Lowest level of an undecomino with attractive walls

· · · A ·
· · · B ·
C D E F G
H I J K ·

In the union of these 11 unit squares, a particle has the energy ∫|∇ψ|² + ∮αψ², so that ∂ψ/∂n + αψ = 0 on the boundary. Here α = −1.5 on every wall. Bound the lowest eigenvalue λ, in the continuum. How does λ respond to a change of one wall?

Bounds are rounded outwards (lower ones down, upper ones up). Gaps come from the printed bounds.

A constant ψ gives λ ≤ (−1.5×18)/11 = −27/11. Along a straight run of squares, the energy per unit probability is at least the lowest level of an interval with the same length and end coefficients.

direction | runs | length | α at the ends | level ≥
along x | A, B | 1 | −1.5, −1.5 | −3.9219
along x | CDEFG | 5 | −1.5, −1.5 | −2.2550
along x | HIJK | 4 | −1.5, −1.5 | −2.2718
along y | ABFK | 4 | −1.5, −1.5 | −2.2718
along y | CH, DI, EJ | 2 | −1.5, −1.5 | −2.6303
along y | G | 1 | −1.5, −1.5 | −3.9219

No square's two runs are cheaper than A's, so slicing gives λ ≥ −6.1937.

From above, try a piecewise bilinear ψ with these corner values:

 ·  ·  · 19 19  ·
 ·  ·  ·  4  4  ·
 0  0  0  0  1  3
 0  0  0  0  0  3
 0  0  0  0  0  ·

Summed over A to K, ∫|∇ψ|² = (1350 + 76 + 0 + 0 + 0 + 4 + 40 + 0 + 0 + 0 + 0)/6 = 245 and ∫ψ² = (5436 + 220 + 0 + 0 + 0 + 4 + 130 + 0 + 0 + 0 + 0)/36 = 965/6. The integral of ψ² is 2075/3 where α = −1.5. So λ ≤ −951/193 ≤ −4.927.

Hersch's method gives each shared edge its own number p, and adds p∫ψ² over that edge to the energy on one side and −p∫ψ² on the other, which changes nothing in total. Each square then separates into intervals with these Robin coefficients at their ends (α at walls), and λ is at least the lowest square's level. The table gives each interval's two coefficients and its ground state, with rounded constants and coordinates measured within the square, and adds up the exact levels, each rounded down.

square | x ends: ground state | y ends: ground state | level ≥
A | (−1.5, −1.5): cosh(1.98x − 0.99) | (1.519, −1.5): sinh(1.50y + 2.5) | −3.9219 − 2.2471 = −6.1690
B | (−1.5, −1.5): cosh(1.98x − 0.99) | (1.97, −1.519): sinh(1.50y + 1.0) | −3.9219 − 2.2456 = −6.1675
C | (−1.5, −1.362): cosh(1.93(1−x) − 0.88) | (0.496, −1.5): cosh(1.57y + 0.33) | −3.7065 − 2.4623 = −6.1688
D | (1.362, −1.944): cosh(1.96x + 0.86) | (1.026, −1.5): cosh(1.53y + 0.81) | −3.8336 − 2.3349 = −6.1685
E | (1.944, −1.978): cosh(1.98x + 2.4) | (1.497, −1.5): cosh(1.50y + 3.4) | −3.9152 − 2.2505 = −6.1657
F | (1.978, −1.519): sinh(1.50x + 0.99) | (1.498, −1.97): cosh(1.98y + 0.99) | −2.2446 − 3.9222 = −6.1668
G | (1.519, −1.5): sinh(1.50x + 2.5) | (−1.5, −1.5): cosh(1.98y − 0.99) | −2.2471 − 3.9219 = −6.1690
H | (−1.5, −1.02): cosh(1.81(1−x) − 0.64) | (−1.5, −0.496): cosh(1.70(1−y) − 0.30) | −3.2912 − 2.8774 = −6.1686
I | (1.02, −1.666): cosh(1.69x + 0.70) | (−1.5, −1.026): cosh(1.82(1−y) − 0.64) | −2.8703 − 3.2973 = −6.1676
J | (1.666, −1.508): sinh(1.50x + 1.5) | (−1.5, −1.497): cosh(1.98(1−y) − 0.99) | −2.2505 − 3.9168 = −6.1673
K | (1.508, −1.5): sinh(1.50x + 2.9) | (−1.5, −1.498): cosh(1.98(1−y) − 0.99) | −2.2488 − 3.9185 = −6.1673

Hence λ ≥ −6.1690, set by A and G. Subdividing tightens this. Each row below uses the optimal p on its grid for the lower bound, and Rayleigh–Ritz with piecewise biquadratic functions for the upper one. Graded parts grow as 1:3:5:… from both ends.

parts per side | numbers p | functions | lower | upper | gap/(−upper) | time
1 | 13 | 63 | −6.1688 | −6.1504 | 0.30% | 10 ms
2 equal | 70 | 213 | −6.1670 | −6.1637 | 0.054% | 20 ms
4 graded | 316 | 777 | −6.16626 | −6.16558 | 0.011% | 40 ms
8 graded | 1336 | 2961 | −6.16605 | −6.16594 | 0.0018% | 0.1 s
16 graded | 5488 | 11553 | −6.165992 | −6.165968 | 0.00039% | 0.6 s

With a single wall changed, the same two methods give these enclosures of λ, for seven of the ten walls.

wall | α | lower | upper
top of A | −1.5 → 0 | −5.988 | −5.987
left of CH | −1.5 → 0 | −6.167 | −6.165
top of G | −1.5 → 0 | −6.164 | −6.162
bottom of HIJK | −1.5 → 0 | −6.166 | −6.165
left of AB | −1.5 → 0 | −5.988 | −5.986
right of K | −1.5 → 0 | −6.166 | −6.165
top of CDE | −1.5 → 0 | −6.166 | −6.165